A particle in a convex quadrilateral

The vertices are A(0, 0), B(7, 0), C(6, 2) and D(1, 2). Bound the lowest eigenvalue λ of the continuum −∇² with hard walls.

Bounds are rounded outwards (lower ones down, upper ones up), and mean energies are rounded up. Gaps and errors come from the printed bounds.

Each side has a linear function d that vanishes on it, and a point's distance from it is d/|∇d|.

side | function | length | value at (3, 1) | length/distance
AB | d₁ = y | 7 | 1 | 7
BC | d₂ = 14 − 2x − y | √5 | 7 | 5/7
CD | d₃ = 2 − y | 5 | 1 | 5
DA | d₄ = 2x − y | √5 | 5 | 1

The area is S = 12, the perimeter P = 16.472, and the last column adds up to Q = 13.714. As d₁ + d₃ = 2, the inradius is R ≤ 2/(1 + 1) ≤ 1.000. With j = 2.4048255… the first zero of J₀, the classical inequalities for convex regions give:

name | inequality | bound
Hersch | λ ≥ (π/2R)² | 2.467
Makai | λ ≥ (πP/4S)² | 1.162
Faber–Krahn | λ ≥ πj²/S | 1.514
Pólya–Szegő | λ ≤ j²Q/2S | 3.305
Pólya | λ ≤ (πP/2S)² | 4.650

Next, |∇ψ|² = (∂yψ)² + (∂xψ)². The longest chords in these directions are 2×(0, 1) (between D and (1, 0)) and 7×(1, 0) (between B and A). On a chord t×v, the squared derivative along v costs at least π²/t², so λ ≥ π²(1/4 + 1/49) ≥ 2.668.

Barta's bound is the infimum of −∇²φ/φ for a positive φ. With φ = d₁ d₂^0.3 d₃^0.9 d₄^0.2 that ratio is

1.05/d₂² + 0.09/d₃² + 0.8/d₄² + 0.6/(d₁d₂) + 1.8/(d₁d₃) + 0.4/(d₁d₄) − 0.54/(d₂d₃) + 0.36/(d₂d₄) − 0.36/(d₃d₄).

Exact Bernstein coefficients on 40 triangles show it to be at least 1.96. At (3.4, 1), where d = (1, 6.2, 1, 5.8), it is 1.968. This bound is below Hersch's.

Crouzeix–Raviart elements prove λ₂ ≥ 3.59, so Temple's bound is mean − variance/(3.59 − mean). The trial states are d₁d₂d₃d₄ times a polynomial. The mean energy and variance below belong to the polynomial that is best for Temple, and Rayleigh's upper bound has its own.

degree | terms | mean | variance | Temple | Rayleigh | gap/Rayleigh | time
0 | 1 | 3.012 | 4.77 | no bound | 3.012 | – | 4 ms
1 | 3 | 2.792 | 0.625 | 2.008 | 2.791 | 28% | 5 ms
2 | 6 | 2.7665 | 0.1783 | 2.549 | 2.764 | 7.8% | 6 ms
4 | 15 | 2.761 | 0.062 | 2.686 | 2.759 | 2.6% | 10 ms
6 | 28 | 2.761 | 0.0415 | 2.710 | 2.758 | 1.7% | 20 ms
8 | 45 | 2.7586 | 0.0264 | 2.726 | 2.757650 | 1.1% | 30 ms

Lehmann–Goerisch with 451 quintic finite-element functions gives 2.757561 ≤ λ ≤ 2.757564. Measured from the latter, Temple's error at degree 8 is about 370 times Rayleigh's. At D, with 116.6°, ψ grows as r^1.54, but these polynomials as r².